Frustrating spins 1/2 on an 8-site fragment of the face-centred cubic lattice

All 8 sites have spin s = 1/2. H = Σ J Sᵢ·Sⱼ over 11 bonds:
J = 1 on 1–4, 1–5, 1–6, 2–7, 3–7, 4–7, 7–8
J = x on 2–4, 3–4, 4–5, 4–6
As x rises from 0, bound the first point x* at which the ground state's total spin changes.

Bounds are rounded outwards (lower ones down, upper ones up), and the intercepts and slopes of the states' lines are rounded up. Percentages come from the printed bounds.

Write H = A + xB. For x ≤ 0, Lieb–Mattis applies to the sublattices {1,7} and {2…6,8}, of spins 2×1/2 = 1 and 6×1/2 = 3, so S = 2. Let E be the lowest energy with S = 2, and F that of the other 4 sectors. Certified diagonalization (<0.1 s) gives, at x = 0:
S | multiplets | energy ≥ | slope ⟨B⟩ ≤
0 | 14 | −2.316 | −0.092
1 | 28 | −2.549 | 0.465
2 | 20 | −2.711 | 0.923
3 | 7 | −0.813 | 0.901
4 | 1 | 1.749 | 1.001

Split B into solvable pieces, with S(…) summing spins:
  S₄·S(2,3,5,6) ≥ −(1/2)×(2 + 1) = −1.5
So B ≥ −1.5. By Weyl, F ≥ −2.549 − 1.5x while E's state at x = 0 gives E ≤ −2.71 + 0.923x, so x* ≥ 0.161/2.423 ≥ 0.0664.

E and F are concave, so they lie above their chords and below their states' lines ⟨A⟩ + x⟨B⟩. The spin holds while one of E's lines is under F's chords, and has changed once one of F's lines is under E's chords. A coarse scan first finds the spin changed at x = 0.5, so start there.
x = 0.5: E ≥ −2.262 with line −2.685 + 0.848x, and F ≥ −2.622 (S = 1) with line −1.977 − 1.288x.
  −2.71 + 0.923x minus F's chord is −0.161 at 0 and 0.3735 at 0.5, so x* ≥ 0.5×0.161/0.5345 ≥ 0.15.
  −1.977 − 1.288x minus E's chord is 0.734 at 0 and −0.359 at 0.5, so x* ≤ 0.5×0.734/1.093 ≤ 0.34.
x = 0.2: E ≥ −2.528 with line −2.708 + 0.908x, and F ≥ −2.461 (S = 1) with line −2.544 + 0.422x.
  [0, 0.2] is safe: at worst, at 0.2, −2.526 < −2.461.
  −2.708 + 0.908x minus F's chord is −0.0654 at 0.2 and 0.368 at 0.5, so x* ≥ 0.2 + 0.3×0.0654/0.4334 ≥ 0.245.
  −1.977 − 1.288x minus E's chord is 0.2934 at 0.2 and −0.359 at 0.5, so x* ≤ 0.2 + 0.3×0.2934/0.6524 ≤ 0.335.
x = 0.3: E ≥ −2.438 with line −2.706 + 0.897x, and F ≥ −2.42 (S = 1) with line −2.538 + 0.399x.
  [0.2, 0.3] is safe: at worst, at 0.3, −2.436 < −2.420.
  −2.706 + 0.897x minus F's chord is −0.0169 at 0.3 and 0.3645 at 0.5, so x* ≥ 0.3 + 0.2×0.0169/0.3814 ≥ 0.308.
x = 0.35: E ≥ −2.3925 with line −2.7034 + 0.8886x, and F ≥ −2.4316 (S = 1) with line −2.0003 − 1.232x.
  −2.7034 + 0.8886x minus F's chord is −0.01682 at 0.3 and 0.03921 at 0.35, so x* ≥ 0.3 + 0.05×0.01682/0.05603 ≥ 0.315.
  −2.0003 − 1.232x minus E's chord is 0.0681 at 0.3 and −0.039 at 0.35, so x* ≤ 0.3 + 0.05×0.0681/0.1071 ≤ 0.332.
x = 0.32: E ≥ −2.4193 with line −2.7051 + 0.8934x, and F ≥ −2.4117 (S = 1) with line −2.5268 + 0.3601x.
  [0.3, 0.32] is safe: at worst, at 0.32, −2.419 < −2.412.
  −2.7051 + 0.8934x minus F's chord is −0.007512 at 0.32 and 0.03919 at 0.35, so x* ≥ 0.32 + 0.03×0.007512/0.046702 ≥ 0.3248.
  −2.0003 − 1.232x minus E's chord is 0.02476 at 0.32 and −0.039 at 0.35, so x* ≤ 0.32 + 0.03×0.02476/0.06376 ≤ 0.3317.
x = 0.335: E ≥ −2.4059 with line −2.7043 + 0.8911x, and F ≥ −2.4137 (S = 1) with line −2.0522 − 1.0786x.
  −2.7051 + 0.8934x minus F's chord is −0.007512 at 0.32 and 0.007889 at 0.335, so x* ≥ 0.32 + 0.015×0.007512/0.015401 ≥ 0.3273.
  −2.0522 − 1.0786x minus E's chord is 0.021948 at 0.32 and −0.007631 at 0.335, so x* ≤ 0.32 + 0.015×0.021948/0.029579 ≤ 0.3312.
x = 0.33: E ≥ −2.4104 with line −2.7046 + 0.8919x, and F ≥ −2.4097 (S = 1) with line −2.3051 − 0.3165x.
  [0.32, 0.33] is safe: at worst, at 0.33, −2.4102 < −2.4097.
  −2.7051 + 0.8934x minus F's chord is −0.000578 at 0.33 and 0.007889 at 0.335, so x* ≥ 0.33 + 0.005×0.000578/0.008467 ≥ 0.3303.
  −2.3051 − 0.3165x minus E's chord is 0.000855 at 0.33 and −0.0052275 at 0.335, so x* ≤ 0.33 + 0.005×0.000855/0.0060825 ≤ 0.3308.

So 0.3303 ≤ x* ≤ 0.3308. The width is 0.15% of the lower end, and Weyl's bound reached 20% of that end. To first order in x, S = 1 would cross at (−2.549 + 2.711)/(0.923 − 0.465) ≈ 0.354. Classical spins start to cant near 0.333. Further diagonalization finds a ground state with S = 1 at x = 0.332, 0.5, 1, 1.5, 2, 3, 5 and 10.